Cutting a 10-site piece of the square lattice into fragments: lower bounds in the Hubbard model

The sites, with one orbital each, lie on a square grid:

 1   2   3
 4   5   6   7
     8   9  10

The 13 nearest-neighbour bonds are 1–2–3, 4–5–6–7, 8–9–10, 1–4, 2–5, 3–6, 5–8, 6–9 and 7–10. The Hamiltonian is H = −t Σ hᵢⱼ + U Σ nᵢ↑nᵢ↓, where hᵢⱼ = Σσ (c†ᵢσ cⱼσ + h.c.) hops along a bond. Here t = 1 and U = 6, so energies are in units of t.

We bound E₀, the lowest energy of this finite lattice model with nine electrons, using interacting pieces of at most six sites.

Bounds are rounded outwards (lower ones down, upper ones up), unless marked “about”. Gaps and percentages come from the printed numbers.

From above, the best determinant found gives −4.870 and a Lanczos vector of spin 1/2 over 52,920 determinants gives E₀ ≤ −6.165, with a hopping energy of −9.25. For a lower bound, put xᵢ = nᵢ − 1 and qᵢ = xᵢ²/2. Since Σxᵢ = −1, the on-site terms equal 6Σqᵢ − 3, and any multiple μ(Σxᵢ + 1) can be subtracted. If H is cut into pieces, E₀ is at least the sum of their lowest eigenvalues, each taken over all electron numbers N and spins S (Anderson's bound).

Start with the stars (a site and its neighbours). Each term is shared equally among those of the 10 pieces that contain it. Here μ = −1.8, which leaves a constant of −1.2. Like pieces share a row.

piece | how many | N, S | energy ≥
−0.5(h₁₂ + h₂₃ + h₂₅) + 2(q₁ + q₃) + 1.5q₂ + 1.2q₅ + 0.6(x₁ + x₃) + 0.45x₂ + 0.36x₅ | 2 | 3, 1/2 | −0.937
−0.5(h₁₂ + h₁₄) + 2(q₁ + q₄) + 1.5q₂ + 0.6(x₁ + x₄) + 0.45x₂ | 2 | 3, 1/2 | −0.652
−0.5(h₁₄ + h₄₅) + 2(q₁ + q₄) + 1.2q₅ + 0.6(x₁ + x₄) + 0.36x₅ | 2 | 2, 0 | −0.680
−0.5(h₂₃ + h₃₆) + 1.5q₂ + 2q₃ + 1.2q₆ + 0.45x₂ + 0.6x₃ + 0.36x₆ | 2 | 2, 0 | −0.726
−0.5(h₂₅ + h₄₅ + h₅₆ + h₅₈) + 1.5q₂ + 2(q₄ + q₈) + 1.2(q₅ + q₆) + 0.45x₂ + 0.6(x₄ + x₈) + 0.36(x₅ + x₆) | 2 | 4, 0 | −1.210

So E₀ ≥ −1.2 − 2×0.937 − 2×0.652 − 2×0.680 − 2×0.726 − 2×1.210 = −9.610. The pieces' ground states disagree: ⟨h₃₆⟩ is 0.78 in {3, 5, 6, 7, 9} but 1.24 in {2, 3, 6} (the symmetry-averaged trial state has 0.73), and ⟨q₂⟩ is 0.072 in {1, 2, 4} but 0.211 in {2, 3, 6} (the trial state has 0.107). Moving a little of a term to the piece where it contributes the higher energy raises the sum.

The next table tunes the shares, then adds a free-electron piece that spans the whole graph (its minimum is −Σ|one-electron levels|), and then lets overlapping pieces trade terms Sᵢ·Sⱼ, xᵢxⱼ and longer hops that cancel in the sum. Each entry has its own tuned μ.

pieces | how many | sites in each | equal | tuned | free piece | trades | gap/hopping energy | seconds
bonds | 13 | 2 | −15.37 | −15.12 | −11.00 | −11.00 | 52% | 0.7
stars | 10 | 3–5 | −9.60 | −8.59 | −8.59 | −8.46 | 25% | 1.6
connected triples | 24 | 3 | −11.29 | −10.56 | −9.78 | −9.43 | 35% | 2.6
squares | 4 | 4 | −7.92 | −7.79 | −7.79 | −7.77 | 17% | 0.6
connected sets of four | 41 | 4 | −10.66 | −7.70 | −7.70 | −7.52 | 15% | 12
fused squares (joined in pairs where they share a bond) | 3 | 6 | −7.33 | −6.93 | −6.93 | −6.93 | 8.3% | 5.7

For the fused squares, the three steps remove 34%, 0% and 0% of the equal shares' gap. Without the free piece, the tuned bonds do worse than simply dropping U, which gives about −13.07.

Here is a whole certificate on the fused squares, with the shares from the column “tuned” rounded. Here μ = −1.85, which leaves a constant of −1.15. Copies are images under the symmetry (1↔10, 2↔9, 3↔8, 4↔7, 5↔6). A piece's slack is its mean in the symmetry-averaged trial state less its bound.

piece | copies | N, S | energy ≥ | slack
−(h₁₂ + h₁₄ + h₂₃ + h₂₅ + h₄₅) − 0.95h₃₆ − 0.5h₅₆ + 6(q₁ + q₄) + 5.95q₂ + 5.85q₃ + 3.2q₅ + 2.7q₆ + 1.85(x₁ + x₂ + x₄) + 1.8x₃ + 0.95x₅ + 0.85x₆ | 2 | 5, 1/2 | −2.862 | 0.370
−0.05(h₃₆ + h₅₈) + 0.05(q₂ + q₉) + 0.15(q₃ + q₈) + 0.1(q₅ + q₆) + 0.05(x₃ + x₅ + x₆ + x₈) | 1 | 6, 0 or 6, 1 | −0.111 | 0.079

So E₀ ≥ −1.15 − 2×2.862 − 0.111 = −6.985. The slacks of all copies add up to 0.819, which is this certificate's gap up to rounding, and 90% of that lies in the piece on {1, 2, 3, 4, 5, 6} and its image. The best entry in the table of all the cuts gives −6.93 ≤ E₀ ≤ −6.165.